Barta bounds for the 2pσ level of NeN¹⁶⁺ at R = 0.2

An electron in ℝ³ has H = −½Δ − 10/r_A − 7/r_B in atomic units, with A and B fixed 0.2 apart. With ξ = (r_A+r_B)/0.2 and η = (r_B−r_A)/0.2, 2pσ is f(ξ)g(η), where f has no node and g has one node. We enclose its energy E without any integral.

Bounds are rounded outwards (lower ones down, upper ones up). Gaps come from the printed bounds.

For E = −50p², 2r_Ar_B(H−E) acts on fg as the sum of
X = −(ξ²−1)∂² − 2ξ∂ + p²(ξ²−1) − 3.4ξ and Y = −(1−η²)∂² + 2η∂ + p²(1−η²) − 0.6η.
X's lowest eigenvalue α and Y's second β grow with p and cancel at 2pσ, so α + β ≥ 0 at some p proves E ≥ −50p². Barta's inequality, applied between the nodes, keeps them within the ranges of Xf/f and Yg/g for trial functions with the right numbers of nodes. These ratios have poles unless Xf and Yg vanish at the nodes.

From below, take p = 0.957, t = (ξ−1)/(ξ+1) in [0,1), and f = (ξ+1)^(0.777) e^(−0.957ξ)h(t). Then Xf/f has the term (1.914×1.777 − 3.4)ξ ≥ 0.001178, and the rest is −2.2642 − 0.6037t − [t(1−t)²h″ + (1 − 4.274t − 0.554t²)h′]/h. Put h = exp(∫v dt) with v = 0.134. That makes the rest
−2.3982 − 0.0490t + 0.1101t² − 0.0180t³,
whose turning and end values are −2.3982 at t = 0, −2.4038 at 0.24 and −2.3550 at 1. Adding the ξ term's 0.001178, α ≥ −2.403.
Put g = (η−0.164)exp(∫v dη) with v = ℓ + (η−0.164)(0.177 − 0.009η), where ℓ ≈ 0.1685 has the least degree that makes Yg vanish at 0.164. Then Yg/g = 0.9158 − 0.6η − 0.9158η² − (1−η²)(0.1979 + 0.0318η + 0.0293η² − 0.0032η³ + (8×10⁻⁵)η⁴) + 2η(0.1395 + 0.1785η − 0.009η²) − (−1.7013 − 0.3551η − 0.354η² + 0.018η³), the last bracket coming from differentiating the factor (η−0.164). That is
2.4192 + 0.0023η − 0.0363η² − 0.001η³ + 0.0293η⁴ − 0.0032η⁵ + (8×10⁻⁵)η⁶,
whose turning and end values are 2.4142 at η = −1, 2.4075 at −0.75, 2.4192 at 0.03, 2.4082 at 0.83 and 2.4103 at 1. So β ≥ 2.407, α + β ≥ 0.004, and E ≥ −50(0.957)² ≥ −45.80. Here and below, coefficients are shown rounded, but each step and value uses the exact ones.

From above, take p = 0.951, and f = (ξ+1)^(0.787) e^(−0.951ξ)h(t). Then Xf/f has the term (1.902×1.787 − 3.4)ξ ≤ −0.001126, and the rest is −2.2839 − 0.6194t − [t(1−t)²h″ + (1 − 4.23t − 0.574t²)h′]/h. Put h = exp(∫v dt) with v = 0.129. That makes the rest
−2.4129 − 0.0903t + 0.1073t² − 0.0166t³,
whose turning and end values are −2.4129 at t = 0, −2.4334 at 0.47 and −2.4125 at 1. Adding the ξ term's −0.001126, α ≤ −2.413.
Put g = (η−0.163)exp(∫v dη) with v = ℓ + (η−0.163)(0.177 − 0.006η), where ℓ ≈ 0.1674 has the least degree that makes Yg vanish at 0.163. Then Yg/g = 0.9044 − 0.6η − 0.9044η² − (1−η²)(0.1972 + 0.0373η + 0.0300η² − 0.0021η³ + (4×10⁻⁵)η⁴) + 2η(0.1386 + 0.1780η − 0.006η²) − (−1.7006 − 0.3469η − 0.354η² + 0.012η³)
= 2.4078 − 0.0132η − 0.0273η² + 0.0155η³ + 0.0300η⁴ − 0.0021η⁵ + (4×10⁻⁵)η⁶,
whose turning and end values are 2.4105 at η = −1, 2.4059 at −0.75, 2.4093 at −0.23, 2.3970 at 0.64 and 2.4106 at 1. So β ≤ 2.411, α + β ≤ −0.002, and E ≤ −50(0.951)² ≤ −45.22.

At p = 0.957, α's floor −2.403 becomes −2.87 without the coefficient 0.134. At p = 0.957, β's floor 2.407 becomes 2.18 with the node 0.164 at 0.114, 2.25 with the node 0.164 at 0.214, 2.00 without the coefficient 0.177 and 2.393 without the coefficient −0.009. Without (ξ+1)^(0.777), Xf/f would fall like −1.486ξ and give no bound.

Tuning p, the nodes and the polynomials in the two exponents, of the listed degrees in t and η, gives these bounds on E. It starts from a fit to the finite-difference results below. The slack is how far the floors lie under α and β at the true p.
degrees | lower | upper | gap/(−E) | slack under α, β | time
0, 1 | −60.7 | −35.5 | 55% | 0.5, 0.4 | 20 ms
0, 2 | −52.5 | −42.6 | 22% | 0.5, 0.01 | 40 ms
1, 3 | −45.69 | −45.30 | 0.86% | 0.002, 0.002 | 50 ms
1, 4 | −45.66 | −45.38 | 0.61% | 0.002, 0.0002 | 60 ms
2, 5 | −45.6141 | −45.6078 | 0.014% | 0.0002, 3×10⁻⁵ | 60 ms
3, 7 | −45.60981 | −45.60966 | 0.00033% | 2×10⁻⁶, <10⁻⁶ | 80 ms
4, 9 | −45.6097783 | −45.6097746 | 8.1×10⁻⁶% | <10⁻⁶, <10⁻⁶ | 0.1 s

Finite differences, uncertified, give E ≈ −45.6098 and α = −β ≈ −2.409, with g vanishing at η ≈ 0.164.